Entropy of multiple bonds with restricted valence on the square lattice

Each edge of the infinite square lattice has a bond order from 0 to 3, and the four orders at a vertex must sum to 0, 1, 2 or 3. All such assignments have weight 1. Bound κ = lim Z^(1/N), where Z sums these weights on a rectangle of N vertices, with the outgoing edges free. The entropy per vertex is ln κ.

Bounds are rounded outwards (lower ones down, upper ones up), and the gaps between them come from the printed numbers.

Let λₙ and μₙ be the growth factors of Z per row on an open strip and on a cylinder, with rows of n vertices. Building Z column by column instead uses a matrix S that is symmetric, because the weights are mirror symmetric. Rayleigh's principle for S, with half of a strip as trial vector, gives κ^(n−m) ≥ λₙ/λₘ for even m < n, and tr Sⁿ gives κⁿ ≤ μₙ for even n (Calkin–Wilf).

Each growth factor is the top eigenvalue of a transfer matrix T, in which a row stands for the n edges that lead to the next. Rows equivalent under spatial symmetry form one class. Entry (i, j) sums the weights of all rows of class j that can follow one of class i. Rows that are forbidden, or that nothing can follow, are left out.

With no vertices a row is one free edge, so λ₀ = 4.
Strip of 1, on 0, 1, 2, 3: T = [10 6 3 1; 6 3 1 0; 3 1 0 0; 1 0 0 0] has the characteristic factor x⁴ − 13x³ − 17x² + 4x + 1, so λ₁ ≈ 14.179.
Strip of 2, on 00, 01, 02, 03, 11, 12, 13, 22, 23, 33: T = [30 40 22 8 14 16 6 5 4 1; 20 25 12 3 8 8 2 2 1 0; 11 12 5 2 3 2 1 0 0 0; 4 3 2 1 0 0 0 0 0 0; 14 16 6 0 5 4 0 1 0 0; 8 8 2 0 2 1 0 0 0 0; 3 2 1 0 0 0 0 0 0 0; 5 4 0 0 1 0 0 0 0 0; 2 1 0 0 0 0 0 0 0 0; 1 0 0 0 0 0 0 0 0 0] maps (218, 135, 66, 20, 87, 44, 14, 24, 8, 3) to (15713, 9719, 4751, 1429, 6243, 3174, 990, 1717, 571, 218), so 990/14 ≤ λ₂ ≤ 218/3. Numerically, λ₂ ≈ 72.007.
Cylinder of 2, joined both ways round, on 00, 01, 02, 03, 11, 12, 13, 22, 23, 33: T = [10 12 6 2 6 6 2 3 2 1; 6 9 4 1 3 4 1 1 1 0; 3 4 3 1 1 1 1 0 0 0; 1 1 1 1 0 0 0 0 0 0; 6 6 2 0 3 2 0 1 0 0; 3 4 1 0 1 1 0 0 0 0; 1 1 1 0 0 0 0 0 0 0; 3 2 0 0 1 0 0 0 0 0; 1 1 0 0 0 0 0 0 0 0; 1 0 0 0 0 0 0 0 0 0] maps (274, 174, 80, 22, 138, 72, 21, 52, 18, 11) to (6857, 4345, 2011, 550, 3458, 1808, 528, 1308, 448, 274), so 448/18 ≤ μ₂ ≤ 1308/52. Numerically, μ₂ ≈ 25.026.

Each eigenvalue lies between a Rayleigh quotient and the largest ratio (Tv)ᵢ/vᵢ of a positive vector (Collatz–Wielandt), and what follows uses those enclosures unrounded, or the exact values. The table takes the best m, and gives the least gap so far in ln κ over the entropy, Δ ≈ 1.59 per vertex. The time at n = 5 includes finding μ₅.
n | m | κ ≥ | κ ≤ | gap/Δ | time
1 | 0 | 3.5446 | – | – | <0.01 s
2 | 0 | 4.2428 | 5.0026 | 10% | <0.01 s
3 | 2 | 4.8732 | – | 1.6% | <0.01 s
4 | 2 | 4.8883 | 4.9023 | 0.18% | <0.01 s
5 | 4 | 4.8997 | – | 0.033% | 0.02 s
6 | 4 | 4.90004 | 4.90031 | 0.0035% | 0.07 s
7 | 6 | 4.900229 | – | 0.0010% | 0.07 s
8 | 6 | 4.9002337 | 4.9002401 | 8.2×10⁻⁵% | 1 s
9 | 8 | 4.9002369 | – | 4.1×10⁻⁵% | 1 s

Parity matters here: λ₂/λ₁ = 5.079 exceeds κ and μ₃^(1/3) = 4.888 is below κ. The trial vector may also weight the states 0, 1, 2, 3 along each side of the strip: (5, 4, 2, 1) lifts √(λ₂/λ₀) from 4.2428 to 4.8834, and (2, 1, 1, 0) lifts √(λ₄/λ₂) from 4.88832 to 4.90005.

Altogether 4.9002369 ≤ κ ≤ 4.9002401, so 1.58928355 ≤ ln κ ≤ 1.58928421. With activities exp(∓0.002/2) for state 3, μ₈ gives κ ≤ 4.9001501 and κ ≤ 4.9003302. By convexity, with κ ≥ 4.9002369, its share ρ of the edges obeys 0.00885 ≤ ρ ≤ 0.00952.